Bounds on ground-state correlations in the Kondo lattice model on the square lattice with flux π at n = 7/8

Spin-½ electrons move on an infinite two-dimensional lattice with sites A and B in each cell. Each site i also has a localized spin ½, labelled i′. Each cell's bonds, with the far end's cell offset in brackets, are of two types:
  α: A–B, B–A(1,0), with t = 1
  β: A–A(0,1), with t = 1; B–B(0,1), with t = −1
Each site has four bonds.

  H = −Σ_bonds t T_ij + Σ_sites J_K S_i·S_i′,

with T_ij = Σ_σ (c†_iσ c_jσ + h.c.), n_i = n_i↑ + n_i↓ and S_i the spin at i. Here J_K = −8. There are n = 7/8 electrons per site, or 7/4 per cell, and e is the ground-state energy per site. What can be proved about ⟨S(A00)·S(A00′)⟩ and ⟨d(A00)⟩, with d_i = n_i↑ n_i↓, and about other local means, in any ground state averaged over the translations and point symmetries of H? Sites are named by position, so B10 is site B of cell (1,0).

Bounds and proved ranges are rounded outwards (lower ends down, upper ends up), and a tiny safety margin can shift even round values. Percentages and ratios come from the printed numbers.

Averaging also over spin rotations changes none of the means bounded here. The state's expectation values (moments) have the given density, and obey four more kinds of constraint. Minimizing and maximizing a mean over all symmetric moments that do so is a semidefinite program, whose dual certifies the range. Symmetries may change signs of c, so within a type a hopping on a bond of opposite t counts with a minus sign.

Positivity: ⟨O†O⟩ ≥ 0 for every O on one bond, and for all linear combinations of the following. Operators are taken from windows: those of radius 0 to 2, counted in bonds, around the site A00 hold 1, 5 and 13 sites. The largest supplies c_i; {b_i, S_i′ c_i}. That of radius 1 supplies S_i; {n_i, n_i², S_i S_i′}; c_i c_i; c†_i c_j; c_i c_j; ñ_i c_j; S_i c_j; c†_i c_j c_j; S_i S_j; ñ_i c_l. Here a pair i, j is a bond; l is two bonds from i; ñ_i = n_i − 1; b_iσ = (2n_i,−σ − 1)c_iσ. Adjoints and all spin components are included, and an index may be primed. These involve 776 moments and give e ≥ −2.888.

Energy: a ground state lies below every trial state. Uncorrelated sites, filled at random so as to minimize just the on-site terms, have energy −1.75. A Fermi sea among frozen local spins (hardly any net spin) gives e ≤ −2.561. Separate strips holding 3/4 of the bonds, in matrix-product states of bond dimension 120, give e ≤ −2.534. So the moments' energy is held below −2.561.

Stationarity: ⟨[H, O]⟩ = 0 for every number-conserving O. A search among O of low degree gave 21 independent equations with no new moments, raising the bound to −2.887.

Stability: the state is a ground state of H − μN for some chemical potential μ, so ⟨O†[H − μN, O]⟩ ≥ 0. This is imposed for linear combinations of one-site operators from the window of radius 1. Since μ is unknown, they have to conserve N. For Hermitian O it is the sum rule ⟨[O, [H, O]]⟩ ≥ 0, and with X_ij = Σ_σ (c†_iσ c_jσ + h.c.) n_i,−σ:
  O = n(A00) gives 2⟨T(A00,B00)⟩ + 2⟨T(A00,A01)⟩ ≥ 0;
  O = d(A00) gives 2⟨X(A00,B00)⟩ + 2⟨X(A00,A01)⟩ ≥ 0;
  O = Sᶻ(A00) gives (16/3)⟨S(A00)·S(A00′)⟩ + 0.5⟨T(A00,B00)⟩ + 0.5⟨T(A00,A01)⟩ ≥ 0.

The table has the proved ranges as constraints are added, and then as some are weakened again.
constraints | ⟨S(A00)·S(A00′)⟩ | ⟨d(A00)⟩ | seconds
single bonds and energy | −0.114 to 0.219 | 0.001 to 0.375 | 0.2
positivity and energy | 0.091 to 0.214 | 0.009 to 0.220 | 5
+ stationarity | 0.101 to 0.201 | 0.032 to 0.196 | 5
+ stability | 0.105 to 0.201 | 0.032 to 0.196 | 5
no energy ceiling | −0.001 to 0.219 | 0.000 to 0.438 | 4
no energy ceiling and no stability | −0.644 to 0.219 | 0.000 to 0.438 | 4
For ⟨S(A00)·S(A00′)⟩, stationarity narrows the range by 19%, and stability then narrows it by 4.0%. With no ceiling it is 2.3 times as wide, and there stability cuts 75% of the range. For ⟨d(A00)⟩, stationarity narrows the range by 22%. With no ceiling it is 2.7 times as wide.

With all constraints, and P_ij = c†_i↑ c†_i↓ c_j↓ c_j↑ + h.c., the proved ranges are these, beside uncertified values.
mean | bonds apart | proved range | best trial state
⟨d(A00)⟩ | 0 | 0.032 to 0.196 | 0.094
⟨T(A00,B00)⟩ | 1 | 0.196 to 1.080 | 0.664
⟨T(A00,A02)⟩ | 2 | −0.671 to 0.722 | 0.129
⟨S(A00)·S(A00′)⟩ | 0 | 0.105 to 0.201 | 0.156
⟨S(A00)·S(B00)⟩ | 1 | −0.306 to 0.147 | −0.139
⟨S(A00′)·S(A01′)⟩ | 1 | −0.472 to 0.250 | −0.125
⟨S(A00′)·S(A02′)⟩ | 2 | −0.700 to 0.250 | −0.125
⟨S(B00′)·S(A01′)⟩ | 2 | −0.683 to 0.250 | 0.125
⟨S(B00)·S(B10)⟩ | 2 | −0.471 to 0.250 | 0.095
⟨n(A00) n(A01)⟩ | 1 | 0.468 to 0.952 | 0.708
⟨n(A00) n(A02)⟩ | 2 | 0.450 to 1.072 | 0.761
⟨P(A00,A01)⟩ | 1 | −0.151 to 0.250 | 0.047

The sign of the spin correlation is ferromagnetic for ⟨S(A00)·S(A00′)⟩, and left open for ⟨S(A00)·S(B00)⟩, ⟨S(A00′)·S(A01′)⟩, ⟨S(A00′)·S(A02′)⟩, ⟨S(B00′)·S(A01′)⟩ and ⟨S(B00)·S(B10)⟩. The energy itself is known to 40% of the 0.811 gained over the uncorrelated sites: −2.887 ≤ e ≤ −2.561.